Casimir bounds for Cr₁₂ as a polyhedron of 18 triangles and 1 quadrilateral

All 12 sites are Cr³⁺ (s = 3/2). H = Σ J Sᵢ·Sⱼ over 29 bonds (model values, cm⁻¹):
J = 16 on the path 1–2–…–12, 1–4, 1–7, 1–8, 2–8, 2–9, 3–5, 3–9, 4–7, 5–7, 5–9, 5–12, 6–11, 6–12, 7–11, 8–10, 8–11, 9–12, 10–12
Bound E₀, the lowest of its 1.7×10⁷ energies, by splitting H into solvable pieces.

Bounds are rounded outwards (lower ones down, upper ones up). Gaps, the slack and its shares come from the printed numbers.

If H is a sum of pieces, E₀ is at least the sum of their lowest eigenvalues. S(A) sums the spins on the sites A, so S(A)² = Σ s(s+1) + 2Σ Sᵢ·Sⱼ. Two such spins of sizes a and b, coupled to c (written a ⊗ b → c), have S(A)·S(B) = [c(c+1) − a(a+1) − b(b+1)]/2. Images are under the 4 symmetries generated by (2 4)(5 9)(6 10)(7 8) and (1 3)(5 7)(8 9)(11 12).

Minimizing each bond, E₀ ≥ −29×16×(3/2)×(3/2 + 1) = −1740. That would need S₅·S(3,4,6,7,9,12) = −6×3.75 = −22.5, below its minimum −15.

A star is a site with some of its neighbours. A linear program shares the couplings among stars:
  8 S₅·S(3,4,6,7,9,12) ≥ −8×(3/2)×(9 + 1) = −120; likewise S₇·S(1,4,5,6,8,11), S₈·S(1,2,7,9,10,11) and S₉·S(2,3,5,8,10,12)
  8 S₁₁·S(6,7,8,10,12) ≥ −8×(3/2)×(15/2 + 1) = −102; likewise S₁₂·S(5,6,9,10,11)
  8 S₁·S(2,4,7,8) ≥ −8×(3/2)×(6 + 1) = −84; likewise S₃·S(2,4,5,9)
  8 S₂·S(1,3,8,9) ≥ −8×(3/2)×(6 + 1) = −84; likewise S₄·S(1,3,5,7)
  8 S₆·S(5,7,11,12) ≥ −8×(3/2)×(6 + 1) = −84; likewise S₁₀·S(8,9,11,12)
Pairs in several pieces get their full J: 2×8 = 16 on 1–2, 1–7, 2–8, 5–6, 5–7, 5–9, 5–12, 6–11, 11–12 (and pairs equivalent by symmetry). So E₀ ≥ −4×120 − 2×102 − 2×84 − 2×84 − 2×84 = −1188. No weights do better: ⟨Sᵢ·Sⱼ⟩ = −2.25 on 1–2, 5–6, 5–7, 5–9, 5–12, 11–12; −3 on 1–7, 2–8, 6–11 (and images) obeys all such inequalities at this energy. But it makes S(1,2,8)² = 11.25 + 2×(−2.25 − 2×3) = −5.25, below its minimum 0.75.

Adding triangles:
  8 S(1,2,8)² ≥ 8×(1/2)×(3/2) = 6; likewise S(1,4,7)², S(2,3,9)² and S(3,4,5)²
  8 S(5,6,7)² ≥ 8×(1/2)×(3/2) = 6; likewise S(8,9,10)²
  8 S(5,9,12)² ≥ 8×(1/2)×(3/2) = 6; likewise S(7,8,11)²
  4 S(6,11,12)² ≥ 4×(1/2)×(3/2) = 3; likewise S(10,11,12)²
  8 S₁₁·S(6,10) ≥ −8×(3/2)×(3 + 1) = −48; likewise S₁₂·S(6,10)
Pairs in several pieces get their full J: 2×8 = 16 on 6–11, 11–12 (and pairs equivalent by symmetry). Subtract the squares' s(s+1) terms, 216×3.75 = 810. So E₀ ≥ 4×6 + 2×6 + 2×6 + 2×3 − 2×48 − 810 = −852. Bicliques such as S(5,11)·S(6,7,12) gain nothing.

Any state's mean energy bounds E₀ from above. A collinear state with 2, 4, 5, 6, 8, 10 down frustrates 1–7, 2–8, 3–9, 4–5, 5–6, 7–11, 8–10, 9–12, 11–12 and gives −20×36 + 9×36 = −396. In a coupled state Sᵢ acts as gᵢS(A) (projection theorem), with g = 1 at first. Joining A to B adds the energy K times the product S(A)·S(B), where K = Σ J gᵢgⱼ over the bonds between them:
  Align S(1,3) to 3: g = 1/2.
  Align S(2,4) to 3: g = 1/2.
  Align S(5,8) to 3: g = 1/2.
  Align S(6,10) to 3: g = 1/2.
  Align S(7,9) to 3: g = 1/2.
  Align S(11,12) to 3: g = 1/2, inner bonds 16×2.25 = 36.
  S(6,10) with S(11,12), 3 ⊗ 3 → 0: product (0 − 12 − 12)/2 = −12, K = 4×16×(1/2)×(1/2) = 16, energy −192.
  S(1,3) with S(2,4), 3 ⊗ 3 → 0: product (0 − 12 − 12)/2 = −12, K = 4×16×(1/2)×(1/2) = 16, energy −192.
  S(5,8) with S(7,9), 3 ⊗ 3 → 0: product (0 − 12 − 12)/2 = −12, K = 4×16×(1/2)×(1/2) = 16, energy −192.
So E₀ ≤ 36 − 3×192 = −540, with S = 0.

method | certified E₀ | relative gap to −579.99
29 bonds | ≥ −1740.00 | 200%
+ 346 stars | ≥ −1188.00 | 105%
+ 18 triangles | ≥ −852.00 | 47%
+ 33 bicliques | ≥ −852.00 | 47%
+ mixtures of S(A)², S(B)², S(A)·S(B) on pairs, ≤ 6 connected sites, stars or bicliques (0.4 s) | ≥ −659.94 | 14%
SDP, ⟨O†O⟩ ≥ 0 for O linear in the spins (23 moments, <0.1 s) | ≥ −759.42 | 31%
SDP, O quadratic (630 moments, 0.6 s) | ≥ −611.53 | 5.4%
collinear | ≤ −396.00 | 32%
coupled | ≤ −540.00 | 6.9%
matrix-product state (80 multiplets kept, S = 0, 3 s) | ≤ −579.99 | 0

Uncertified ⟨Sᵢ·Sⱼ⟩, averaged over images, in the matrix-product state (coupled state in brackets): −1.80 (−3.00) on 1–2, −1.17 (0.00) on 1–7, −1.17 (0.00) on 2–8, −1.97 (0.00) on 5–6, −0.28 (−3.00) on 5–7, −0.23 (−3.00) on 5–9, −1.73 (0.00) on 5–12, −0.34 (−3.00) on 6–11, −2.50 (2.25) on 11–12. The last split's slack, −579.99 + 852 = 272.01, divides among its pieces by how far their means in that state (from unrounded correlations) exceed their minima:
piece | mean | minimum | share with images
8 S₁₁·S(6,10) | −5.4 | −48 | 31%
8 S(1,2,8)² | 23.8 | 6 | 26%
8 S(5,9,12)² | 31 | 6 | 18%
4 S(6,11,12)² | 19.6 | 3 | 12%
8 S(5,6,7)² | 22.5 | 6 | 12%
Rounding makes the shares total 99%.